Squares of differential operators for a quartic dispersion

(a) On the line, with p = −i d/dx, let H = p⁴ + px²p + 2x⁴ − x². Enclose E₀, the infimum of ⟨H⟩.
(b) As in (a), with H = p⁴ + 2px²p + 2x⁴ − x².
(c) As in (a), with H = p⁴ + 3px²p + 2x⁴ − x².

Bounds are rounded outwards (lower ones down, upper ones up). Gaps and percentages come from the rounded numbers as printed.

(a) H is real, so take ψ real. Products are reduced by parts: ∫fψψ′ = −½∫f′ψ², ∫fψ′ψ″ = −½∫f′ψ′² and ∫fψψ″ = ∫(½f″ψ² − fψ′²).

The squares
  ‖ψ″ − (1/2)x²ψ + (3/4)ψ‖² = ⟨p⁴ + px²p − (3/2)p² + (1/4)x⁴ − (3/4)x² − 7/16⟩
  (7/4)‖x²ψ − (1/2)ψ‖² = ⟨(7/4)x⁴ − (7/4)x² + 7/16⟩
  (3/2)‖ψ′ + xψ‖² = ⟨(3/2)p² + (3/2)x² − 3/2⟩
add up to ⟨H − 3/2⟩, so E₀ ≥ 3/2 = 1.5.

The state e^(−3x²/5) has ⟨p⁴⟩ = 27/25, ⟨px²p⟩ = 3/4, ⟨x⁴⟩ = 25/48 and ⟨x²⟩ = 5/12, so E₀ ≤ 27/25 + 3/4 + 25/24 − 5/12 = 491/200 = 2.455.

The state (1 + x²/3)e^(−5x²/6) has ⟨p⁴⟩ = 1475/1476, ⟨px²p⟩ = 131/164, ⟨x⁴⟩ = 423/820 and ⟨x²⟩ = 35/82, so E₀ ≤ 1475/1476 + 131/164 + 423/410 − 35/82 = 8867/3690 < 2.403.

So 1.500 ≤ E₀ ≤ 2.403, a gap of 45% of the height above the least value of H's Weyl symbol (2.01). Numerically (uncertified) E₀ ≈ 2.3835. On the same scale the lower bound misses it by 44%, and the upper bounds 2.455 and 2.403 by 3.6% and 0.97%.

(b) The squares
  ‖ψ″ − x²ψ + ψ‖² = ⟨p⁴ + 2px²p − 2p² + x⁴ − 2x² − 1⟩
  ‖x²ψ − (1/2)ψ‖² = ⟨x⁴ − x² + 1/4⟩
  2‖ψ′ + xψ‖² = ⟨2p² + 2x² − 2⟩
add up to ⟨H − 11/4⟩, so E₀ ≥ 11/4 = 2.75.

Mixing xψ′ into the squares does better:
  ‖ψ″ + (7/5)x²ψ + (54/25)xψ′ + (26/25)ψ‖² = ⟨p⁴ + (1166/625)px²p − (106/25)p² + (49/25)x⁴ − (154/25)x² + 1022/625⟩
  (1/25)‖x²ψ + (7/5)xψ′ − (2/5)ψ‖² = ⟨(49/625)px²p + (1/25)x⁴ − (1/5)x² + 18/625⟩
  (7/125)‖xψ′ + (2/7)ψ‖² = ⟨(7/125)px²p − 2/175⟩
  (106/25)‖ψ′ + (119/106)xψ‖² = ⟨(106/25)p² + (14161/2650)x² − 119/25⟩
  (43/2650)‖xψ‖² = ⟨(43/2650)x²⟩
These add up to ⟨H − 2719/875⟩, so E₀ ≥ 2719/875 > 3.107.

The state e^(−3x²/5) has ⟨p⁴⟩ = 27/25, ⟨px²p⟩ = 3/4, ⟨x⁴⟩ = 25/48 and ⟨x²⟩ = 5/12, so E₀ ≤ 27/25 + 3/2 + 25/24 − 5/12 = 641/200 = 3.205.

So 3.107 ≤ E₀ ≤ 3.205, a gap of 4.3% of the height above the least value of H's Weyl symbol (2.30). Numerically (uncertified) E₀ ≈ 3.1794. On the same scale the lower bounds 2.750 and 3.107 miss it by 19% and 3.1%, and the upper by 1.1%.

(c) The squares
  ‖ψ″ − (7/5)x²ψ + (6/5)ψ‖² = ⟨p⁴ + (14/5)px²p − (12/5)p² + (49/25)x⁴ − (84/25)x² − 34/25⟩
  (1/25)‖x²ψ − (1/2)ψ‖² = ⟨(1/25)x⁴ − (1/25)x² + 1/100⟩
  (1/5)‖xψ′‖² = ⟨(1/5)px²p⟩
  (12/5)‖ψ′ + xψ‖² = ⟨(12/5)p² + (12/5)x² − 12/5⟩
add up to ⟨H − 15/4⟩, so E₀ ≥ 15/4 = 3.75.

Mixing xψ′ into the squares does better:
  ‖ψ″ + (7/5)x²ψ + (12/5)xψ′ + (23/20)ψ‖² = ⟨p⁴ + (74/25)px²p − (47/10)p² + (49/25)x⁴ − (343/50)x² + 109/80⟩
  (1/25)‖x²ψ + xψ′ − (1/4)ψ‖² = ⟨(1/25)px²p + (1/25)x⁴ − (7/50)x² + 1/80⟩
  (47/10)‖ψ′ + (53/47)xψ‖² = ⟨(47/10)p² + (2809/470)x² − 53/10⟩
  (11/470)‖xψ‖² = ⟨(11/470)x²⟩
These add up to ⟨H − 157/40⟩, so E₀ ≥ 157/40 = 3.925.

The state e^(−3x²/5) has ⟨p⁴⟩ = 27/25, ⟨px²p⟩ = 3/4, ⟨x⁴⟩ = 25/48 and ⟨x²⟩ = 5/12, so E₀ ≤ 27/25 + 9/4 + 25/24 − 5/12 = 791/200 = 3.955.

So 3.925 ≤ E₀ ≤ 3.955, a gap of 1.2% of the height above the least value of H's Weyl symbol (2.56). Numerically (uncertified) E₀ ≈ 3.9396. On the same scale the lower bounds 3.750 and 3.925 miss it by 7.4% and 0.57%, and the upper by 0.60%.